Weighted Anderson clusters for a spin-(½, 1, ½, ½) Heisenberg branched chain with four sites and one pendant spin per cell

Each cell n ∈ ℤ has spins aₙ, bₙ, cₙ and dₙ of lengths ½, 1, ½ and ½ (ħ = 1), and

H = Σₙ [aₙ·bₙ + aₙ·cₙ + cₙ·aₙ₊₁ + bₙ·dₙ].

Bound the ground-state energy per cell, e, by sharing each coupling among its copies in a finite cluster, equally and then optimally.

Gaps and percentage ranges come from the printed, rounded bounds, and the ranges are rounded outwards (lower ends down, upper ends up).

If the translates of K add up to H, then e is at least K's lowest level. All bounds are verified and rounded outwards. On the consecutive sites a₁, b₁, c₁, d₁, a₂ (written a₁…a₂), equal shares give

K = a₁·b₁ + a₁·c₁ + c₁·a₂ + b₁·d₁.

For total spin 0, with a₁ + b₁ and a₁ + b₁ + c₁ of lengths (½, 0), (½, 1) or (3/2, 1), the matrix is [[−3/4, −7√3/12, √6/6], [−7√3/12, −9/4, −√2/2], [√6/6, −√2/2, −1/2]]. The sectors of K begin at −(5 + √41)/4 ≈ −2.851 for total spin 0 (3 multiplets), −2.126 for 1 (6), −0.781 for 2 (4) and 1.5 for 3 (1). So e ≥ −2.851.

On a₁…d₂, equal shares give

K = (1/2) (a₁·b₁ + a₂·b₂ + a₁·c₁ + a₂·c₂ + b₁·d₁ + b₂·d₂) + c₁·a₂.

The lowest sectors of K begin at −2.323 for total spin 0 (19 multiplets), −2.5105 for 1 (43), −1.963 for 2 (40) and −1.257 for 3 (22). So e ≥ −2.511.

The lowest multiplet has ⟨a₁·b₁⟩ = −0.92 and ⟨a₂·b₂⟩ = −0.55; ⟨a₁·c₁⟩ = −0.22 and ⟨a₂·c₂⟩ = −0.29; ⟨b₁·d₁⟩ = −0.995 and ⟨b₂·d₂⟩ = −0.982. To first order, moving part of a positive coupling to a copy with a higher mean raises the level, though the joint optimum need not follow this for every copy. Optimizing and rounding gives

K = 0.05 a₁·b₁ + 0.95 a₂·b₂ + 0.1 a₁·c₁ + 0.9 a₂·c₂ + c₁·a₂ + 0.05 b₁·d₁ + 0.95 b₂·d₂.

The lowest sectors of K begin at −2.395 for total spin 0, −2.428 for 1, −2.363 for 2 and −2.238 for 3. So e ≥ −2.428.

Matrix-product states of bond dimension χ give e ≤ −2.183 (χ = 2), −2.384 (χ = 4) and −2.391 (χ = 8 to 48). For 11 of the 25 clusters tried, picked by their results, the table has the lower bound with equal shares, that level's total spin, and the bound with optimized shares. A gap is the distance to −2.391 as a fraction of |e| ≈ 2.391.

cluster | spins | states | equal shares | total spin | gap | optimized | gap | time
a₁…a₂ | 5 | 48 | −2.851 | 0 | 19% | −2.851 | 19% | 0.01 s
c₁…d₂ | 6 | 96 | −2.430 | degenerate | 1.6% | −2.430 | 1.6% | 0.01 s
c₁…a₃ | 7 | 192 | −2.560 | degenerate | 7.1% | −2.430 | 1.6% | 0.03 s
a₁…c₂ | 7 | 288 | −2.540 | 3/2 | 6.2% | −2.489 | 4.1% | 0.04 s
b₁…d₂ | 7 | 288 | −2.445 | degenerate | 2.3% | −2.430 | 1.6% | 0.03 s
d₁…b₃ | 7 | 288 | −2.602 | degenerate | 8.8% | −2.601 | 8.8% | 0.02 s
a₁…d₂ | 8 | 576 | −2.511 | 1 | 5.0% | −2.428 | 1.5% | 0.06 s
c₁…c₃ | 9 | 1152 | −2.443 | degenerate | 2.2% | −2.423 | 1.3% | 0.1 s
c₁…d₃ | 10 | 2304 | −2.412 | degenerate | 0.88% | −2.408 | 0.71% | 0.1 s
b₁…d₃ | 11 | 6912 | −2.420 | degenerate | 1.2% | −2.408 | 0.71% | 0.3 s
a₁…d₃ | 12 | 13824 | −2.457 | 3/2 | 2.8% | −2.407 | 0.67% | 0.7 s

So −2.407 ≤ e ≤ −2.391. The lower bound comes from the row a₁…d₃, whose shares are listed below. The cluster d₁…b₃, which cuts c₁·a₂, b₁·d₁ on the left and a₃·c₃, b₃·d₃ on the right, leaves an optimized gap of 0.210, which is 5.4 times the 0.039 of c₁…a₃, which cuts a₁·c₁, b₁·d₁ on the left and a₃·b₃, a₃·c₃ on the right. On c₁…d₃ optimizing gains 0.004. With the rest kept equal, reweighting aₙ·bₙ alone recovers under 0.1% of the unrounded gain; aₙ·cₙ alone, 54%; cₙ·aₙ₊₁ alone, 54%; bₙ·dₙ alone, under 0.1% (separate gains need not add up).

On a₁…d₃, the rounded shares below, listed from left to right, prove e ≥ −2.407. At the optimum, some state of the lowest level gives all copies of a term one mean. The means are uncertified.

term | copies' means at equal shares | new shares | common mean at the optimum | trial state
aₙ·bₙ | −0.90, −0.66, −0.63 | 0.02, 0.51, 0.47 | −0.731 | −0.749
aₙ·cₙ | −0.27, −0.25, −0.35 | 0.03, 0.57, 0.4 | −0.342 | −0.329
cₙ·aₙ₊₁ | −0.46, −0.44 | 0.46, 0.54 | −0.350 | −0.329
bₙ·dₙ | −0.99, −0.98, −0.98 | 0.02, 0.51, 0.47 | −0.984 | −0.985

The classical energy is −1.5, so fluctuations deepen it by 59.4 to 60.5%. Linear spin-wave theory gives −2.3145, above [−2.407, −2.391].

With coupling J on bₙ·dₙ, the cluster a₁…d₂ has these rounded best shares. The upper bounds use χ ≤ 16.

J | equal-share bound | shares of aₙ·bₙ | aₙ·cₙ | bₙ·dₙ | e ≥ | e ≤
0.25 | −1.780 | 0, 1 | 0, 1 | 0, 0.25 | −1.712 | −1.667
0.5 | −2.020 | 0, 1 | 0, 1 | 0, 0.5 | −1.945 | −1.903
1.5 | −3.007 | 0, 1 | 0, 1 | 0, 1.5 | −2.923 | −2.886
2 | −3.504 | 0, 1 | 0, 1 | 0, 2 | −3.420 | −3.383